The Neumann gap of a polyomino of 22 squares

· · · · A B ·
· · · C D E ·
· · · · F G ·
· · H I J K L
M N O P Q · ·
R S T · · · ·
U · V · · · ·

With ∂ψ/∂n = 0 on the boundary of these 22 unit squares, the continuum −∇² has λ₁ = 0. Bound λ₂. Does the Payne–Weinberger bound for convex regions survive?

Bounds are rounded outwards (lower ones down, upper ones up). Widths and ratios come from the printed bounds.

Let m be the mean of ψ on a square. Over adjacent pairs, Σ(m − m′)² ≤ ∫|∇ψ|², and the variance within the squares is at most ∫|∇ψ|²/π². Adding the variances between and within them gives 1/λ₂ ≤ 1/a + 1/π², where a is the gap of the squares' graph Laplacian.

Dropping BE, EG, GK, OP, PQ, RS and ST leaves a tree. Join every pair of squares by its path. By Cauchy–Schwarz, 22/a is at most the largest total length of the paths through one link.

link | smaller side | sizes | each side's summed distances to it | total length
IJ | HIMNOPRSTUV | 11, 11 | 33, 22 | 11×11 + 11×33 + 11×22 = 726
HI | HMNORSTUV | 9, 13 | 23, 34 | 9×13 + 13×23 + 9×34 = 722
HO | MNORSTUV | 8, 14 | 15, 47 | 8×14 + 14×15 + 8×47 = 698
FJ | ABCDEFG | 7, 15 | 11, 48 | 7×15 + 15×11 + 7×48 = 606
NO | MNRSU | 5, 17 | 7, 64 | 5×17 + 17×7 + 5×64 = 524
DF | ABCDE | 5, 17 | 5, 64 | 5×17 + 17×5 + 5×64 = 490
MN | MRU | 3, 19 | 3, 82 | 3×19 + 19×3 + 3×82 = 360
MR | RU | 2, 20 | 1, 101 | 2×20 + 20×1 + 2×101 = 262
AD | AB | 2, 20 | 1, 83 | 2×20 + 20×1 + 2×83 = 226
OT | TV | 2, 20 | 1, 73 | 2×20 + 20×1 + 2×73 = 206
JK | KL | 2, 20 | 1, 63 | 2×20 + 20×1 + 2×63 = 186
RU | U | 1, 21 | 0, 121 | 21 + 121 = 142
AB | B | 1, 21 | 0, 103 | 21 + 103 = 124
TV | V | 1, 21 | 0, 93 | 21 + 93 = 114
NS | S | 1, 21 | 0, 87 | 21 + 87 = 108
CD | C | 1, 21 | 0, 85 | 21 + 85 = 106
DE | E | 1, 21 | 0, 85 | 21 + 85 = 106
KL | L | 1, 21 | 0, 83 | 21 + 83 = 104
FG | G | 1, 21 | 0, 73 | 21 + 73 = 94
IP | P | 1, 21 | 0, 65 | 21 + 65 = 86
JQ | Q | 1, 21 | 0, 65 | 21 + 65 = 86

So a ≥ 1/33 and λ₂ ≥ 0.0302. The full Laplacian has the diagonal (2, 2, 1, 4, 3, 3, 3, 2, 3, 4, 3, 1, 2, 3, 4, 3, 2, 3, 3, 3, 1, 1). With 0.0827 taken off it, the pivots are 1.92, 1.40, 0.917, 2.11, 1.31, 2.12, 1.09, 1.92, 2.40, 2.57, 0.948, −0.137, 1.92, 2.40, 2.98, 2.61, 4.30, 2.26, 1.74, 1.69, 0.194, 0.00099. Only L's is negative, so a > 0.0827 and λ₂ ≥ 0.0820. From above, try a bilinear ψ with these corner values:

  ·   ·   ·   · −22 −22 −22   ·
  ·   ·   · −20 −21 −21 −20   ·
  ·   ·   · −21 −18 −17 −17   ·
  ·   ·   8   5  −6 −12 −14 −14
 21  20  13   6  −1  −7 −13 −14
 22  20  17  11   1  −2   ·   ·
 23  22  18  18   ·   ·   ·   ·
 24  24  19  19   ·   ·   ·   ·

Summed from A to V, ∫|∇ψ|² = (6 + 16 + 28 + 76 + 76 + 520 + 106 + 220 + 556 + 366 + 166 + 4 + 16 + 190 + 376 + 516 + 204 + 28 + 88 + 186 + 16 + 6)/6 = 1883/3, ∫ψ² = (16644 + 16264 + 14410 + 13378 + 12694 + 6568 + 8152 + 2410 + 310 + 1704 + 4840 + 6808 + 15508 + 11116 + 5158 + 906 + 282 + 17044 + 13384 + 9300 + 19468 + 12324)/36 = 52168/9 and ∫ψ = −1. Without its mean, ψ gives λ₂ ≤ 0.109. On triangles of diameter h, Crouzeix–Raviart elements with Liu's correction, and conforming linear ones, give these lower and upper bounds:

h | edges | lower | upper | width/upper | time
1 | 148 | 0.088 | 0.110 | 20% | 10 ms
1/2 | 560 | 0.0943 | 0.1025 | 8.0% | 20 ms
1/4 | 2176 | 0.0966 | 0.0999 | 3.3% | 40 ms
1/8 | 8576 | 0.0976 | 0.0989 | 1.3% | 0.2 s (also bounding λ₃ to λ₆)

The farthest corners are 6 apart across and 7 in height. For a convex region, Payne and Weinberger would give λ₂ ≥ π²/85 = 0.116. Here that is false: it is 1.17 times the upper bound 0.0989, and the bilinear trial state already refutes it.